Beyond T2 with three-electron density matrices: KOH, (6e, 8o)

The model geometry is linear, with these bond lengths in Å: K–O 2.18; O–H 0.96. H is the Coulomb Hamiltonian of 6 electrons in the 8 natural orbitals of a ¹A₁ CASSCF/def2-SVP solution, with 11 inner orbitals (7 a₁, 2 b₁, 2 b₂) kept full. This finite model is defined by its integrals in double precision, and its lower bounds say nothing about the continuum.

Orbitals (C2v labels; main atomic weights; outer means beyond the valence shells):
1 (b₁), 2 (b₂): O 2pπ
3 (a₁): σ(O–H); O 2p 64%, H 1s 33%
4 (a₁): σ*(O–H); H 1s 58%, O 2p 25%
5 (b₁), 6 (b₂): outer O pπ
7 (a₁): outer σ
8 (a₁): outer O dδ

The determinant Φ with occupations |22200000⟩ lies at −674.4574 hartree. E is H's lowest singlet eigenvalue, in millihartree (mEh) from there, and −E will be called the correlation energy. How much of the gap that the two-electron conditions leave do the four three-electron conditions close, and which of them matter?

Energy bounds are rounded outwards (lower ones down, upper ones up). The gaps and percentages that follow come from the printed numbers, except the last sentence's shares, which are rounded to add up to 100%.

⟨H⟩ is linear in the one- and two-electron density matrices (the moments), so its minimum under conditions that every state obeys is a lower bound, here certified in interval arithmetic. The minimizing moments are called the optimum. With annihilators a, occupations n = a†a and their total N, ⟨B†B⟩ ≥ 0 for any linear combination B of monomials aa (D), a†a† (Q) or a†a (G). For aaa (T1) or a†aa (T2), the three-electron terms cancel in ⟨B†B + BB†⟩ ≥ 0. The moments are spin-invariant, and obey the sum rules ⟨X(N − 6)⟩ = ⟨XS_z⟩ = 0 for X = 1 or a†a.

Full CI (328 ¹A₁ functions) gives a state Ψ with the leading weights |22200000⟩ 0.963, |22020000⟩ 0.0074, |11201100⟩ 0.0071, |12111000⟩ 0.0049, |21110100⟩ 0.0049, |02202000⟩ 0.0042. Ψ proves E ≤ −104.2340 and is numerically exact, so a lower bound's gap to that is its own slack. With two-electron moments alone:
conditions | E ≥ | gap | gap over −E | seconds
DQG | −111.64 | 7.406 | 7.1% | 0.1
DQG+T1 | −109.37 | 5.136 | 4.9% | 0.3
DQG+T1+T2 | −104.495 | 0.261 | 0.25% | 1.9

T1 and T2 each ask only that a sum of two squares be positive. With three-electron moments as further unknowns, each square can be held positive alone: ⟨B†B⟩ ≥ 0 for B of type aaa (D3) and a†a†a† (Q3), which add up to T1, and a†aa (E3) and a†a†a (F3), which add up to T2. The sum rules, now also with X = a†a†aa, tie the 20 electron triples to the 15 pairs. The unknowns grow from 352 to 4,488, and the new conditions are matrices of these sizes, by spatial symmetry.
operators | a₁ | a₂ | b₁ | b₂
D3, Q3, spin 1/2 | 52 | 32 | 42 | 42
D3, Q3, spin 3/2 | 12 | 16 | 14 | 14
E3, F3, spin 1/2 | 160 | 96 | 128 | 128
E3, F3, spin 3/2 | 64 | 48 | 56 | 56

Each line below adds some of them to DQG+T1+T2. An eigenvalue is the least value of a condition's mean square over B with coefficients of norm 1, and the last column has those below −10⁻⁵ of the conditions left out, at the optimum found. That optimum is uncertified. Its three-electron moments do not enter ⟨H⟩ and need not be unique, so one violated inequality can sometimes be mended at no cost, even where the whole condition cannot.
added | E ≥ | gap over −E | share of the DQG+T1+T2 gap closed | seconds | eigenvalues
D3 and Q3 | −104.495 | 0.25% | 0% | 58 | E3 −0.0018, F3 −0.0020
E3 | −104.2522 | 0.017% | 93% | 57 | Q3 −0.00004, F3 −0.00010
F3 | −104.2999 | 0.063% | 75% | 56 | D3 −0.00068, E3 −0.00096
E3 and F3 | −104.2420 | 0.0077% | 97% | 65 | –
all four | −104.2417 | 0.0074% | 97% | 71 | –

With D3 and Q3, the optimum violates F3, for example on orbitals 1, 2 [O 2pπ], 3 [σ(O–H)], 5 [outer O pπ] and 7 [outer σ]. Take B₁ = a†₂↑a†₂↓a₅↓ and B₂ = a†₁↑a†₃↓a₇↓.
rounded mean of | Ψ | optimum
B₁†B₁ = (1−n₂↑)(1−n₂↓)n₅↓ = n₅↓ − n₂↑n₅↓ − n₂↓n₅↓ + n₂↑n₂↓n₅↓ | 0.00024 | 0.00016
B₂†B₂ = (1−n₁↑)(1−n₃↓)n₇↓ | 0.00009 | 0.00006
B₁†B₂ = a†₅↓a₂↓a₂↑a†₁↑a†₃↓a₇↓ = a†₁↑a†₃↓a†₅↓a₇↓a₂↓a₂↑ | 0.00006 | 0.00018
In the last column the cross term's size exceeds the Cauchy–Schwarz limit √(0.00016×0.00006) = 0.00010. For B = B₁ − B₂, ⟨B†B⟩ = 0.00016 + 0.00006 − 2×0.00018 = −0.00014, against 0.00021 in Ψ. T2 lets this pass, because the optimum's ⟨BB†⟩ is about 2.0, which makes up for it. Imposing this 2×2 block alone gains next to nothing.

With F3, the optimum violates E3, for example on orbitals 4 [σ*(O–H)] and 8 [outer O dδ]. For B = a†₄↓a₈↑a₄↑, B†B = n₄↑(1−n₄↓)n₈↑ = n₄↑n₈↑ − n₄↑n₄↓n₈↑ has the rounded mean 0.00000 in Ψ, but −0.00017 in that optimum. T2 lets this pass, because the optimum's ⟨BB†⟩ is about 0.0054, which makes up for it. Imposing this inequality alone gives E ≥ −104.2992, closing 1.1% of the gap of that rung.

The optima can be compared with Ψ. In this selection, n with no arrow counts both spins, and S is an orbital's spin.
rounded mean of | Ψ | all four | DQG+T1+T2 | DQG
n₁, n₂ | 1.976 | 1.976 | 1.976 | 1.973
n₃ | 1.971 | 1.971 | 1.971 | 1.970
n₄ | 0.027 | 0.027 | 0.027 | 0.029
n₅, n₆ | 0.022 | 0.022 | 0.022 | 0.023
n₇ | 0.003 | 0.003 | 0.004 | 0.005
n₈ | 0.002 | 0.002 | 0.002 | 0.003
a†₄↑a†₄↓a₃↓a₃↑ | −0.087 | −0.087 | −0.087 | −0.094
a†₅↑a†₅↓a₁↓a₁↑ | −0.066 | −0.066 | −0.067 | −0.070
a†₇↑a†₇↓a₃↓a₃↑ | −0.031 | −0.031 | −0.031 | −0.041
S₁·S₅ | −0.009 | −0.009 | −0.009 | −0.009
S₃·S₄ | −0.007 | −0.007 | −0.007 | −0.006

So −104.2417 ≤ E ≤ −104.2340. The three-electron conditions divide the gap by about 0.261/0.0077 = 34, for 37 times the run time. What is left is the sum of the certificate's squares in Ψ. In the one found, before rounding, E3 holds 68%, F3 holds 28% and D3 holds 4%.